Hydrogen in a lens-shaped cavity

Hard paraboloids keep an electron to r + z < 6 and r − z < 6, with H = −½∇² − 1/r, in atomic units. Enclose E, the lowest level with L_z = 2, in the 3D continuum.

Bounds are rounded outwards (lower ones down, upper ones up), as are the least and greatest ratios before they are added. Gaps come from the printed numbers.

The cavity runs from z = −3 to 3, so the free atom gives E ≥ −1/18. The ball of radius 3 about the nucleus fits inside, so a local-energy bound in it gives E ≤ 1.293. The ball of radius 6 contains the cavity, so a local-energy bound in it gives E ≥ 0.18034.

With ξ = r + z, η = r − z and ψ = (x + iy)² f(ξ)g(η), r(H − ε)ψ/ψ = α(ξ) + β(η) − 1, where
  αf = −ξf″ − 3f′ − ½εξf,
  βg = −ηg″ − 3g′ − ½εηg.
For positive f and g that vanish at the wall, min α + min β ≥ 1 proves E ≥ ε, and max α + max β ≤ 1 proves E ≤ ε, since (H − ε)ψ/ψ then has one sign (Barta). Put ξ = 6t in f and η = 6t in g, with derivatives in t from now on. When a quotient's numerator and denominator are expanded in t^j(1 − t)^(n − j), it is a weighted mean of the ratios of their coefficients.

At ε = 0.41:
  αf = −(1/6)t f″ − 0.5f′ − 1.23t f, and a finite α needs f″(1) = −3f′(1),
  f = (1 − t)(4 − 3t² + t³) = 4 − 4t − 3t² + 4t³ − t⁴,
  α = (2 + 1.08t − 4t² + 3.69t³ − 1.23t⁴)/(4 − 3t² + t³),
  with ratios 2/4 ≈ 0.500, 9.08/16 ≈ 0.568, 11.24/21 ≈ 0.535, 6.93/11 ≈ 0.630, 1.54/2 ≈ 0.770.
  βg = −(1/6)t g″ − 0.5g′ − 1.23t g, and a finite β needs g″(1) = −3g′(1),
  g = (1 − t)(9 − 2t − 5t² + 2t³) = 9 − 11t − 3t² + 7t³ − 2t⁴,
  β = (5.5 − 1.57t − 5.54t² + 6.15t³ − 2.46t⁴)/(9 − 2t − 5t² + 2t³),
  with ratios 5.5/9 ≈ 0.611, 20.43/34 ≈ 0.601, 22.75/43 ≈ 0.529, 12.36/22 ≈ 0.562, 2.08/4 ≈ 0.520.
Since 0.50 + 0.52 > 1, E ≥ 0.41.

At ε = 0.51:
  αf = −(1/6)t f″ − 0.5f′ − 1.53t f,
  f = (1 − t)(4 − 3t² + t³) = 4 − 4t − 3t² + 4t³ − t⁴,
  α = (2 − 0.12t − 4t² + 4.59t³ − 1.53t⁴)/(4 − 3t² + t³),
  with ratios 2/4 ≈ 0.5000, 7.88/16 ≈ 0.4925, 7.64/21 ≈ 0.3638, 4.23/11 ≈ 0.3845, 0.94/2 ≈ 0.4700.
  βg = −(1/6)t g″ − 0.5g′ − 1.53t g,
  g = (1 − t)(7 + 3t − 9t² + 3t³) = 7 − 4t − 12t² + 12t³ − 3t⁴,
  β = (2 + 7.29t − 16.59t² + 13.77t³ − 4.59t⁴)/(7 + 3t − 9t² + 3t³),
  with ratios 2/7 ≈ 0.2857, 15.29/31 ≈ 0.4932, 17.28/42 ≈ 0.4114, 10.46/22 ≈ 0.4755, 1.88/4 ≈ 0.4700.
Since 0.500 + 0.494 < 1, E ≤ 0.51.

Polynomials fitted to flatten α and β do better, and are checked exactly. Numerical solutions guide the fits and each ε. The ranges are taken at ε ≈ E, and gaps are relative to the rise 0.517 above the free level. Degree 2 gave no enclosure.
degree | range of α | range of β | lower | upper | relative gap | seconds
3 | 0.34 | 0.34 | 0.40 | 0.96 | 1.1 | 0.2
4 | 0.018 | 0.018 | 0.454 | 0.470 | 0.031 | 0.1
6 | 2.2e-4 | 2.2e-4 | 0.46180 | 0.46198 | 3.5e-4 | 0.1
8 | 1.1e-6 | 1.1e-6 | 0.46188713 | 0.46188795 | 1.6e-6 | 0.1
11 | 3.1e-9 | 3.1e-9 | 0.4618875411 | 0.4618875435 | 4.6e-9 | 0.2
α and β approach the separation constants 0.5000 and 0.5000 (uncertified).

Varying the limit on r + z:
limit on r + z | lower | upper
4.2 | 0.746549 | 0.746550
5.4 | 0.534299 | 0.534300
6 | 0.461887 | 0.461888
8.4 | 0.284627 | 0.284628